Zero-range trimers of two identical ⁴He bosons and one ⁵²Cr atom

Two identical ⁴He bosons and one ⁵²Cr atom are at rest in the continuum, with orbital angular momentum L = 0. Units are such that ħ²/2m = 1 and 1/13. The ⁴He–⁵²Cr and ⁴He–⁴He pairs have zero-range s-wave forces, which act only while the third particle's wave number q is below Λ = 1. The scattering length is a₁ = −30, −100, −1000, ∞, 5000, 100 or 40 for the first, with a₂ = −50. Enclose the trimers' energies E = −B.

Bounds and ranges are rounded outwards (lower ends down, upper ends up), with λ and each entry of Schur's maximum rounded up. Percentage excesses come from the printed bounds.

Counting levels. Below the dimer threshold, the number of levels under −B equals the number of eigenvalues above 1 of the Skorniakov–Ter-Martirosian kernel K(q, q′) on 0 < q < Λ (Birman–Schwinger). With k = ħ²/2m, a pair ij and its spectator l have kinetic energy κp² + νq², where κ = kᵢ + kⱼ and ν = kₗ + kᵢkⱼ/κ, and d(q) is the pair's inverse scattering amplitude. Passing a particle k from a pair κ to a pair κ′ contributes w/(π sin φ) times the Legendre function Q₀(z) = artanh(1/z), where sin φ = k/√(κκ′) and w counts the exchanges:
⁴He–⁵²Cr has κ = 14/13 and ν = 15/14, so d₁(q) = √((195/196)q² + (13/14)B) − 1/a₁;
⁴He–⁴He has κ = 2 and ν = 15/26, so d₂(q) = √((15/52)q² + (1/2)B) − 1/a₂;
w = 1 and sin φ ≈ 0.07143 give K₁₁ ≈ 4.456 Q₀[((14/13)q² + (14/13)q′² + B)/((2/13)qq′)]/√(d₁(q) d₁(q′));
w = √2 and sin φ ≈ 0.6814 give K₁₂ ≈ 0.6607 Q₀[(2q² + (14/13)q′² + B)/(2qq′)]/√(d₁(q) d₂(q′)).
K is symmetric, and its other blocks vanish. These decimals are rounded, and everything is calculated from the unrounded κ, ν and sin φ.

Scale invariance. At B = 1/a = 0 and without the cut-off, each block multiplies q^(is − 1/2) by 2w sinh(φs)/[s sin 2φ cosh(πs/2)], with q measured in units of √κ. At s = 0 these form the matrix [1.0034, 2.1258; 2.1258, 0], whose top eigenvalue is at most λ = 2.686. It falls to 1 at s₀ ∈ [1.10691, 1.10692], so when every a is infinite there is an Efimov tower, with energy ratios tending to exp(2π/s₀) ≈ 291.9. Since Q₀ is positive and falls as B grows, Schur's test rules out levels below −B if d(q) ≥ λq√(ν/κ) for all q < Λ. Take a₁ = −30. The worst q is Λ, so B ≤ max of κ(λΛ√(ν/κ) + 1/a)² − νΛ², that is of 6.47 and 3.48.

Sharper tests. A trace of K² or K⁴ below 1 also excludes levels. For two-sided bounds, K is interpolated at n Gauss points on each of about 6 panels (more at shallower depths). Analyticity bounds the error in the Hilbert–Schmidt norm by a δ ∝ 3⁻ⁿ, and no eigenvalue moves by more. For the lowest level:
test | B ≥ | B ≤ | its excess over the best lower bound | time
Schur's test | – | 6.47 | 14849% | <0.01 s
tr K² < 1 | – | 0.0849 | 96% | 0.08 s
tr K⁴ < 1 | – | 0.0505 | 17% | 0.09 s
n = 7, δ ≈ 0.076 | 0.016 | 0.066 | 52% | 0.2 s
n = 10, δ ≈ 0.0028 | 0.0425 | 0.0440 | 1.7% | 0.1 s
n = 14, δ ≈ 3.5×10⁻⁵ | 0.043272 | 0.043290 | 0.020% | 0.1 s
n = 19, δ ≈ 1.4×10⁻⁷ | 0.04328113 | 0.04328131 | 0.00042% | 0.2 s
At that level K's largest eigenvalues in size are about 1.000, −0.626, 0.198, −0.132 and 0.042; all but the 1 are slack in the traces. The leading eigenvector is 62% ⁴He–⁵²Cr and 38% ⁴He–⁴He. As the depth below threshold shrinks, the three highest eigenvalues rise (uncertified; the trace runs over all, unrounded):
depth | first | second | third | tr K²
4 | 0.0554 | 0.00035 | 3.2×10⁻⁶ | 0.004276
0.4 | 0.4275 | 0.0293 | 0.00254 | 0.2540
0.04 | 1.018 | 0.2064 | 0.0445 | 1.507
0.004 | 1.393 | 0.4644 | 0.1530 | 3.055
0.0004 | 1.537 | 0.6436 | 0.2681 | 4.018
4×10⁻⁶ | 1.575 | 0.7219 | 0.3500 | 4.446
4×10⁻⁸ | 1.575 | 0.7236 | 0.3531 | 4.461

The spectrum, with n = 19 (14 for the last column) and up to five levels. Depths are measured from the threshold.
a₁ | threshold B | depths of the levels | any other is shallower than
−30 | 0 | [0.04328, 0.04329] | 1×10⁻⁹
−100 | 0 | [0.04939, 0.04940] | 1×10⁻⁹
−1000 | 0 | [0.05188, 0.05189]; [1.894×10⁻⁵, 1.895×10⁻⁵] | 1×10⁻⁹
∞ | 0 | [0.05216, 0.05217]; [3.092×10⁻⁵, 3.093×10⁻⁵] | 1×10⁻⁹
5000 | 4.308×10⁻⁸ | [0.05221, 0.05222]; [3.346×10⁻⁵, 3.348×10⁻⁵]; [3.279×10⁻⁹, 3.280×10⁻⁹] | 1×10⁻⁹
100 | 0.0001077 | [0.05490, 0.05491]; [0.0001234, 0.0001235] | 1×10⁻⁸
40 | 0.0006731 | [0.05877, 0.05878]; [0.0001345, 0.0001346] | 7×10⁻⁸
At a₁ = −30, −100 and −1000 the trimer is Borromean, as no pair binds.